Ising model on the honeycomb lattice, with J₁, J₄, J₅ and h

The infinite honeycomb lattice consists of the integer points (x, y) with x − y not divisible by 3, with metric R² = x² + xy + y². Each site has a spin σ = ±1, and H = Σ J σᵢσⱼ − Σ h σᵢ, counting each pair once, with couplings labelled by symmetry class.

class | R² | example | pairs per site
1 | 1 | (1,0) to (0,1) | 3/2
4 | 7 | (−2,0) to (0,1) | 3
5 | 9 | (−2,0) to (1,0) | 3

Bound the ground-state energy per site, E₀, for (J₁, J₄, J₅, h) = (−5, 2, 1, 1), (5, 1, 1, 23), (8, 2, 6, 3) and (10, 5, 9, 25).

With spatial averages M = ⟨σ⟩ and C = ⟨σᵢσⱼ⟩, the energy per site is E = (3/2)J₁C₁ + 3J₄C₄ + 3J₅C₅ − hM. An inequality that holds in every state of a small cluster can be averaged over all the cluster's symmetry images. That makes it a linear constraint on these moments in any configuration, periodic or not. Below, a, b, c, … are the values on a cluster's sites, in order, and brackets give the classes of their pairs. Each step adds a constraint that the last optimum violates, and minimizes E again. The steps were picked from a wider search, with the final certificate known.

For (−5, 2, 1, 1), E = −M − (15/2)C₁ + 6C₄ + 3C₅. Term by term, E ≥ −35/2 at the moments (M, C₁, C₄, C₅) = (1, 1, −1, −1).
On the pair a (−2,0), b (1,0) [in class 5], L₁ = ⟨(1−a)(1−b)⟩ = 1 − 2M + C₅ ≥ 0. It was −2 at the last optimum; now linear programming gives E ≥ −33/2 at (0, 1, −1, −1).
On the equilateral triangle a (0,1), b (3,1), c (0,4) [all pairs in class 5], ⟨(a+b+c)²⟩ = 3 + 6C₅ ≥ 1, as the sum is odd, so L₂ = 1 + 3C₅ ≥ 0. It was −2; now E ≥ −89/6 at (1/3, 1, −1, −1/3).
On (−2,0), (0,1) [in class 4], L₃ = ⟨(1−a)(1−b)⟩ = 1 − 2M + C₄ ≥ 0. It was −2/3; now E ≥ −29/2 at (0, 1, −1, −1/3).
On (−2,0), (1,0), (0,1) [bc in class 1; ac in 4; ab in 5], (a−b+c)² ≥ 1 gives L₄ = 1 − C₁ + C₄ − C₅ ≥ 0. It was −2/3; now E ≥ −65/6 at (1/3, 1, −1/3, −1/3).
On the parallelogram a (0,1), b (−1,1), c (2,0), d (1,0) [ab, cd, da in 1; bc in 4], one of a = b, b ≠ c, c = d, d = a must fail. Their failure rates obey 3(1 − C₁)/2 + (1 + C₄)/2 ≥ 1, or L₅ = 2 − 3C₁ + C₄ ≥ 0. It was −4/3; now E ≥ −19/2 at (0, 1/3, −1, −1/3).
On a (1,0), b (2,0), c (−1,1), d (0,−2) [ab in 1; bc, cd, da in 4], one of a = b, b ≠ c, c ≠ d, d ≠ a must fail. Their failure rates obey (1 − C₁)/2 + 3(1 + C₄)/2 ≥ 1, or L₆ = 2 − C₁ + 3C₄ ≥ 0. It was −4/3; now E ≥ −8 at (1/4, 1/2, −1/2, −1/3).
On (0,−1), (1,0), (2,0) [bc in 1; ab in a further class 2, with R² = 3; ac in 4], (a−b+c)² ≥ 1 gives 1 − C₁ + C₄ − C₂ ≥ 0. On a (1,−1), b (−1,0), c (1,0), d (2,0), e (0,2) [ac, cd in 1; ab, ad, ce in 2; bc, de in a further class 3, with R² = 4; ae, be in 4; bd in 5], ⟨(a+b−c+d+e)²⟩ = 5 − 4C₁ + 4C₄ + 2C₅ + 2C₂ ≥ 1, so 2 − 2C₁ + 2C₄ + C₅ + C₂ ≥ 0. Adding these two cancels C₂ and leaves L₇ = 3 − 3C₁ + 3C₄ + C₅ ≥ 0. It was −1/3; now E ≥ −15/2 at (1/3, 5/9, −1/3, −1/3).
The certificate is E + 15/2 = (1/2)L₂ + (1/2)L₃ + L₅ + (3/2)L₇, in which no term is negative. From above, a search of periodic cells suggests σ = −1 only at (0,−1), (1,−1), (−1,0), (1,0), (−1,1), (0,1), with periods (3,3), (−3,6) (18-site 3×3 cell). Per cell 6 of 27, 36 of 54 and 36 of 54 pairs are antiparallel, which matches the optimum, so E₀ = −15/2.
Relative to the ordering energy (a uniformly random configuration’s energy minus this one’s), 15/2, the gap went 133%, 120%, 98%, 93%, 44%, 27%, 6.7%, 0, and dropping one constraint reopens it to 6.7% (L₂), 8.9% (L₅) or 6.7% (L₇). Dropping just L₃ costs nothing. For general couplings the multipliers are (12J₅ + h − J₁ − 6J₄)/12 on L₂, h/2 on L₃, (h − 3J₁ − 6J₄)/4 on L₅ and (J₁ + 6J₄ − h)/4 on L₇. Varying h alone, the proof holds for 0 ≤ h ≤ 7.

For (5, 1, 1, 23), E = −23M + (15/2)C₁ + 3C₄ + 3C₅. With L₁ to L₇, E ≥ −49/2 at (1, −1, 1, 1).
On (1,0), (0,1) [in class 1], L₈ = ⟨(1−a)(1−b)⟩ = 1 − 2M + C₁ ≥ 0. It was −2; now E ≥ −73/6 at (1/3, −1/3, −1/3, −1/3).
On a (1,0), b (2,0), c (0,1), d (3,1), e (1,3), add these lines, whose means follow the arrows:
  −2(a + b + c + e) → −8M
  2(ab + ac) → 4C₁
  2(be + ce) → 4C₄
  2ae + cd → 3C₅
  bc − bd → 0, in class 2
Over 2⁵ states the least sum is −5, so L₉ = 5 − 8M + 4C₁ + 4C₄ + 3C₅ ≥ 0. It was −4/3; now E ≥ −165/14 at (3/7, −1/7, −1/7, −1/7).
On a (0,−1), b (−1,0), c (2,0), d (−1,1), e (2,1), f (0,2), add:
  −(e + f) − 2(a + b + c + d) → −10M
  ab + bd + ce → 3C₁
  ac + bf + cd → 3C₄
  af + bc + de → 3C₅
  ad − ef → 0, in class 2
Over 2⁶ states the least sum is −5, so L₁₀ = 5 − 10M + 3C₁ + 3C₄ + 3C₅ ≥ 0. It was −4/7; now E ≥ −23/2 at (1/2, 0, 0, 0).
The certificate is E + 23/2 = (3/2)L₁ + (3/2)L₃ + 6L₈ + (1/2)L₁₀. Take σ = −1 only at (0,1), (2,1), with periods (2,2), (−2,4) (8-site 2×2 cell). Per cell 6 of 12, 12 of 24 and 12 of 24 pairs are antiparallel, which matches the optimum, so E₀ = −23/2.
Relative to the ordering energy, 23/2, the gap went 113%, 5.8%, 2.5%, 0, and dropping one constraint reopens it to 17% (L₁), 7.5% (L₃), 73% (L₈) or 2.5% (L₁₀). The simpler choice of σ = −1 only where x − y ≡ 1, 5 mod 9 (6-site cell) has moments (1/3, −1/3, 5/9, −1/3), so the certificate's nonzero terms are L₃ = 8/9 and L₁₀ = 4/3, and it lies (3/2)·(8/9) + (1/2)·(4/3) = 2 above the lower bound.

For (8, 2, 6, 3), E = −3M + 12C₁ + 6C₄ + 18C₅. With L₁ to L₁₀, E ≥ −45/2 at (−1/2, −1, −1, −1/3).
On the sites of L₄, (a+b+c)² ≥ 1 gives L₁₁ = 1 + C₁ + C₄ + C₅ ≥ 0. It was −4/3; now E ≥ −16 at (0, −1, 1/3, −1/3).
On the parallelogram a (2,0), b (−1,1), c (0,1), d (1,0) [bc, cd, da in 1; ab in 4], one of a = b, b ≠ c, c ≠ d, d ≠ a must fail. Their failure rates obey (1 − C₄)/2 + 3(1 + C₁)/2 ≥ 1, or L₁₂ = 2 + 3C₁ − C₄ ≥ 0. It was −4/3; now E ≥ −29/2 at (1/6, −2/3, 0, −1/3).
On a (0,−2), b (3,−2), c (−1,0), d (1,0), e (2,0), f (0,1) [de, df in 1; ac, be, cf, ef in 2; bd, cd in 3; ad in 4; ab, af, bf, ce in 5; ae, bc in a further class 6, with R² = 12], ⟨(a+b−c+2d+e+2f−1)²⟩ = 13 − 12M + 12C₁ + 4C₄ + 8C₅ ≥ 1, so L₁₃ = 3 − 3M + 3C₁ + C₄ + 2C₅ ≥ 0. It was −1/6; now E ≥ −43/3 at (1/9, −2/3, 0, −1/3).
On a (1,0), b (4,0), c (0,1), d (3,1), e (1,2), f (1,3), g (0,4), add:
  −(b + d + f + g) → −4M
  3fg + 2(bd + ef) + ac → 8C₁
  ad − be → 0, in class 4
  ab + bf + cd + cg + dg → 5C₅
  2eg − (ce + de) → 0, in class 2
  df − ae → 0, in class 3
Over 2⁷ states the least sum is −7, so L₁₄ = 7 − 4M + 8C₁ + 5C₅ ≥ 0. It was −4/9; now E ≥ −14 at (1/6, −7/12, −1/12, −1/3).
The certificate is E + 14 = (11/4)L₂ + 6L₁₁ + (3/4)L₁₄. Take σ = −1 only where x − y ≡ 1, 4, 8, 11 mod 12 (8-site cell). Per cell 10 of 12, 12 of 24 and 16 of 24 pairs are antiparallel, and the moments are (0, −2/3, 0, −1/3), so E₀ = −14.
Relative to the ordering energy, 14, the gap went 61%, 14%, 3.6%, 2.4%, 0, and dropping one constraint reopens it to 39% (L₂), 57% (L₁₁) or 2.4% (L₁₄). The simpler choice of σ = −1 only where x − y ≡ 1, 5 mod 9 (6-site cell) has moments (1/3, −1/3, 5/9, −1/3), so the certificate's nonzero terms are L₁₁ = 8/9 and L₁₄ = 4/3, and it lies 6·(8/9) + (3/4)·(4/3) = 19/3 above the lower bound.

For (10, 5, 9, 25), E = −25M + 15C₁ + 15C₄ + 27C₅. With L₁ to L₁₄, E ≥ −139/6 at (1/6, −7/12, −1/12, −1/3).
On a (3,−2), b (3,−1), c (1,0), d (2,0), e (4,0), f (5,0), g (0,1), k (3,1), l (0,2), m (3,2), o (−2,3), p (−1,3), r (1,3), s (2,3), t (0,4), u (0,5), add:
  −2(a + b + e + f + o + p + t + u) − 6(c + d + g + k + l + m + r + s) → −64M
  6(cg + ms) + 3(bd + cd + ek + gl + km + lp + rs + rt) + 2(ab + ef + op + tu) → 44C₁
  6(dr + kl) + 3(bg + ck + cp + dm + es + gr + ls + mt) + 2(ae + bf + ot + pu) → 44C₄
  7(cr + ds + gk + lm) + 4(ag + ak + co + df + fs + lu + mu + or) + 2(bl + bm + ce + dp + er + gt + kt + ps) → 76C₅
  2(cl + dg + ks + mr) − 2(be + dk + lr + pt) → 0, in class 2
  2(af + ou) − 2(cm + gs) → 0, in class 6
Over 2¹⁶ states the least sum is −60, so L₁₅ = 15 − 16M + 11C₁ + 11C₄ + 19C₅ ≥ 0. It was −4/3; now E ≥ −674/31 at (9/31, −13/31, 5/93, −1/3).
On a cluster of 16 sites, optimized weights (not listed), checked on all 2¹⁶ states, give L₁₆ = 84 − 116M + 63C₁ + 63C₄ + 94C₅ ≥ 0. It was −376/93; now E ≥ −4264/201 at (25/201, −81/134, −1/402, −1/3).
The certificate is E + 4264/201 = (811/804)L₂ + (165/268)L₁₅ + (35/268)L₁₆. Take σ = −1 only where x − y ≡ 1, 8 mod 9 (6-site cell). Per cell 4 of 9, 12 of 18 and 12 of 18 pairs are antiparallel, and the moments are (1/3, 1/9, −1/3, −1/3), so −4264/201 ≤ E₀ ≤ −62/3. The gap, (165/268)·(8/9) = 110/201, comes from L₁₅ = 8/9. The search did not close it.
Relative to the ordering energy, 62/3, the gap went 12%, 5.2%, 2.6%, and dropping one constraint widens it to 5.4% (L₂), 3.1% (L₁₅) or 5.2% (L₁₆). The simpler choice of σ = −1 only where x − y ≡ 1 mod 3 (2-site cell) has moments (0, −1, −1, 1), so the certificate's nonzero terms are L₂ = 4, L₁₅ = 12 and L₁₆ = 52, and it lies (811/804)·4 + (165/268)·12 + (35/268)·52 = 3661/201 above the lower bound.

The searches whose results were kept took 3 s.